Two strictly correlated electrons in a double dot

In continuous three-dimensional space, the density ρ is a sum of normalized Gaussians ∝ exp(−a|r − R|²) with centres R on the z axis: weight 1.1 with a = 1 at z = 0 and weight 0.9 with a = 1 at z = 3. At distance d the two electrons repel with 1/d. V is the least mean repulsion of any plan, a joint distribution of their positions with density ρ.

Bounds on V are rounded outwards (lower ones down, upper ones up). Percentages come from the printed numbers.

Let s be the distance from the z axis. Each electron has ⟨z⟩ = 1.35, a variance of 2.728 in z, and ⟨s²⟩ = 1.000. The mean d² is at most 4(2.728 + 1.000), which would need a fixed centre of mass. As 1/d is falling and convex in d², V ≥ 0.2589, which misses by 6.7% of V (in percentages, the best upper bound below stands for V). Independent electrons would repel by 0.567 (uncertified).

Putting them on opposite sides of the axis keeps ρ and maximizes d² = (z − z′)² + (s + s′)², which leaves a transport problem in the half-plane of (z, s). On a mesh, a plan that pairs cells gives an upper bound. A bilinear Kantorovich potential with u(r) + u(r′) ≤ 1/d everywhere gives V ≥ ∫ρu. Both allow for the curvature of 1/d, at most 2/d³, inside the cells, and for the density beyond the mesh.
cells | V ≥ | V ≤ | gap/V | time
18×6 | 0.2517 | 0.2807 | 10% | 0.2 s
30×10 | 0.2720 | 0.2786 | 2.4% | 0.3 s
48×16 | 0.27614 | 0.27792 | 0.64% | 2 s
72×24 | 0.27701 | 0.27768 | 0.24% | 14 s
108×36 | 0.277300 | 0.277580 | 0.10% | 180 s

Moving the dots, with their shapes fixed (72×24 cells):
centres | V ≥ | V ≤
0, 0.75 | 0.4236 | 0.4252
0, 1.5 | 0.3774 | 0.3787
0, 4.5 | 0.2102 | 0.2108

The rest is uncertified, from the finest mesh. For an electron at a given z, the table has the density per unit length, the mean number to its left, its partner's mean position and distance, u on and off the axis, and half the Hartree potential on the axis, which an independent partner would give. Only the potentials' slopes are comparable.
z | per length | number to the left | partner's z | distance | u, s = 0 | u, s = 0.9 | ½v_H
−1 | 0.23 | 0.09 | 2.2 | 3.6 | 0.122 | 0.109 | 0.58
−0.5 | 0.48 | 0.26 | 2.7 | 3.6 | 0.159 | 0.143 | 0.70
0 | 0.62 | 0.55 | 3.0 | 3.6 | 0.194 | 0.176 | 0.77
0.5 | 0.48 | 0.84 | 3.1 | 3.6 | 0.229 | 0.206 | 0.75
1 | 0.24 | 1.02 | 1.9 | 3.5 | 0.261 | 0.226 | 0.69
1.5 | 0.12 | 1.10 | −0.6 | 3.3 | 0.240 | 0.203 | 0.64
2 | 0.20 | 1.17 | −0.6 | 3.5 | 0.200 | 0.173 | 0.65
2.5 | 0.40 | 1.32 | −0.4 | 3.6 | 0.163 | 0.141 | 0.69
3 | 0.51 | 1.55 | −0.2 | 3.7 | 0.126 | 0.109 | 0.69
3.5 | 0.40 | 1.78 | 0.1 | 3.7 | 0.090 | 0.076 | 0.63
4 | 0.19 | 1.93 | 0.5 | 3.8 | 0.055 | 0.043 | 0.52

The plan has a correlation coefficient of −0.71 along the axis and −0.87 across it. Its mean d² is 13.093, against the limit of 14.9, and d has mean 3.6135 and spread 0.19. With 1.10 electrons below z = 1.5, both lie on one side of it with probability 0.10; the least possible is 0.10, and independence gives 0.51.